The best shape of cluster for the ionic Hubbard model on the rectangular lattice at n = 1

Spin-½ electrons move on an infinite two-dimensional lattice with sites A and B in each cell. Each cell's bonds, with the far end's cell offset in brackets, are of two types:
  α (chains): A–B, B–A(1,1), with t = 1
  β (between chains): B–A(1,0), B–A(0,1), with t = 0.7
Each site has four bonds.

  H = −Σ_bonds t T_ij + Σ_sites [(U/2) q_i² + ε q_i],

with T_ij = Σ_σ (c†_iσ c_jσ + h.c.) and q_i = n_i − 1. Here U = 3; ε = −3 on A; ε = 3 on B. There is n = 1 electron per site, and e is the ground-state energy per site.

Which of these clusters of five sites gives the highest lower bound on e? Sites are named by position, so B10 is site B of cell (1,0).
  (a) B01 A02 B02 B10 A11
  (b) B01 B02 B10 A11 A12
  (c) A01 B01 A10 B10 A11
  (d) B00 A01 B10 A11 B11
  (e) A00 B00 A01 A10 A11
  (f) B00 A01 B01 A02 A11
  (g) B00 A01 B01 B10 A11
  (h) A00 B00 A01 B01 A11
  (i) B00 A01 B01 A11 B11

Bounds are rounded outwards (lower ones down, upper ones up), and a tiny safety margin can shift even round values. Gaps come from the printed numbers.

Averaging a ground state over the lattice's symmetries keeps its energy and gives equivalent terms equal means. So if a cluster operator h has the same total coefficient, for each type of term, as one cell of H − μ Σ q_i, then 2e = ⟨h⟩, which is at least the lowest level λ of h over all sectors of particle number and Sᶻ. Each bound has its own best μ, and a cluster's means refer to a mixture of the lowest states of h with the right density. A cell has two α bonds and two β bonds, so with the sites numbered as listed, equal weights are:
cluster | bonds | shape | weight of a bond (α, β) | of a site (A, B)
(a) | α 23, β 12 15 45 | path | 2, 2/3 | 1/2, 1/3
(b) | α 15, β 14 25 34 | path | 2, 2/3 | 1/2, 1/3
(c) | α 12 34, β 25 45 | path | 1, 1 | 1/3, 1/2
(d) | α 14 45, β 12 34 | tree | 1, 1 | 1/2, 1/3
(e) | α 12 25, β 23 24 | star | 1, 1 | 1/4, 1
(f) | α 15 23, β 12 34 35 | 4-ring, one dangling site | 1, 2/3 | 1/3, 1/2
(g) | α 15 23, β 12 35 45 | 4-ring, one dangling site | 1, 2/3 | 1/2, 1/3
(h) | α 12 25 34, β 23 45 | 4-ring, one dangling site | 2/3, 1 | 1/3, 1/2
(i) | α 14 23 45, β 12 34 | 4-ring, one dangling site | 2/3, 1 | 1/2, 1/3

Upper bounds come from trial states. Uncorrelated sites, filled at random so as to minimize just the on-site terms, have energy −1.5. A Hartree–Fock state with no appreciable local spins and about equal densities on equivalent sites gives e ≤ −2.1503. Separate strips holding 7/8 of the bonds, in matrix-product states of bond dimension 120, give e ≤ −2.1178. A gap is the distance from a lower bound to −2.1503, relative to the energy −1.5 + 2.1503 = 0.6503 gained over the uncorrelated sites.

Each bound is at its best μ. N lists the particle numbers in one optimal mixture, with uncertified probabilities.
cluster | equal weights | optimized weights | gap | N | seconds
(a) | −3.0696 | −2.7665 | 95% | 4 (0.621), 5 (0.376), others (0.003) | 0.4
(b) | −3.0175 | −2.7440 | 91% | 4 (0.637), 5 (0.356), 6 (0.007) | 0.2
(c) | −2.7478 | −2.7467 | 92% | 5 (0.37), 6 (0.63) | 0.1
(d) | −2.6467 | −2.4289 | 43% | 3 (0.02), 4 (0.64), 5 (0.34) | 0.3
(e) | −2.2471 | −2.2423 | 14% | 6 (0.34), 7 (0.18), 8 (0.48) | 0.2
(f) | −2.5896 | −2.5552 | 62% | 4 (0.01), 5 (0.30), 6 (0.69) | 0.2
(g) | −2.5896 | −2.5552 | 62% | 4 (0.69), 5 (0.30), 6 (0.01) | 0.2
(h) | −2.4514 | −2.3857 | 36% | 5 (0.28), 6 (0.72) | 0.2
(i) | −2.4514 | −2.3857 | 36% | 4 (0.72), 5 (0.28) | 0.3

Cluster (e) is best either way. More bonds do not settle it: (f) has 5, against 4 in (e). Reweighting helps (a) most, by 0.3031.

The weights of (a), at μ = 1.79, round to
  h = −2 T_23 − 1.4 T_12 + 1.5 q_2² + 0.14 q_1² + 1.36 q_3² − 4.79 q_2 + 0.13 q_1 + 1.08 q_3.
With 0, 1, 2, … electrons the lowest levels are about 6.58, −0.57, −5.533, −5.533, −5.533, −5.533, −5.533, −5.532, −5.24, −3.72, −0.58. The proved minimum gives e ≥ −5.5333/2 ≥ −2.7667. A separate certificate, not shown, has less rounded coefficients, and its own minimum over all particle numbers gives −2.7665.

The weights of (h), at μ = −1.77, round to
  h = −0.77 T_12 − 0.98 T_25 − 0.25 T_34 − 1.16 T_23 − 0.24 T_45 + 0.16 q_1² + 0.79 q_3² + 0.55 q_5² + 1.35 q_2² + 0.15 q_4² − 0.08 q_1 − 0.7 q_3 − 0.45 q_5 + 4.3 q_2 + 0.47 q_4.
The levels are about −0.54, −2.47, −3.92, −4.51, −4.767, −4.773, −4.771, −4.30, −3.59, 0.41, 6.54. The proved minimum gives e ≥ −4.7731/2 ≥ −2.3866. A separate certificate with less rounded coefficients gives −2.3857.

For (e), at μ = −1.613, h is the sum over rows of the coefficient times the average of the operators.
operators | equal share | mean at equal shares (uncertified) | optimized coefficient, rounded
q_i² on A, total 1.5:
  q_1², q_5² | 1/2 | 0.90 | 1.496
  q_3², q_4² | 1/2 | 0.53 | 0.004
q_i on A, total −1.387:
  q_1, q_5 | 1/2 | 0.90 | −1.383
  q_3, q_4 | 1/2 | 0.52 | −0.004
The terms that leave no choice add −2(T_12 + T_25)/2 − 1.4(T_23 + T_24)/2 + 1.5 q_2² + 4.613 q_2.
The levels are about −0.23, −2.11, −3.72, −4.35, −4.480, −4.484, −4.485, −4.485, −4.485, −0.34, 6.23. The proved minimum gives e ≥ −4.4847/2 ≥ −2.2424. A separate certificate with less rounded coefficients gives −2.2423. Equal weights let ⟨q_1⟩ exceed ⟨q_3⟩ by 0.38, and the optimum brings both to about 0.71.

The gap 0.0920 of (e) splits among the terms of H by the difference of their uncertified means:
term | coefficient per site | mean in the bound | in the best trial state | part of the gap
T_ij on α bonds | −1 | 0.8002 | 0.6990 | 0.101
T_ij on β bonds | −0.7 | 0.5739 | 0.4338 | 0.098
q_i² on A | 0.75 | 0.7262 | 0.8102 | 0.063
q_i² on B | 0.75 | 0.7384 | 0.8102 | 0.054
q_i on A | −1.5 | 0.7130 | 0.7877 | −0.112
q_i on B | 1.5 | −0.7130 | −0.7877 | −0.112

Two shapes can share H, each adding its own λ. Pairing (e) with (a), (b), (c), (d), (f), (g), (h) or (i) gains nothing at this precision.

Result: −2.2423 ≤ e ≤ −2.1503, a gap of 14%. The lower bound comes from the separate certificate for cluster (e).

With U set to zero, the optimized bounds become (a) −3.8679, (b) −3.8588, (c) −3.8588, (d) −3.6001, (e) −3.4613, (f) −3.7214, (g) −3.7214, (h) −3.5881 and (i) −3.5881, so the lead is unchanged.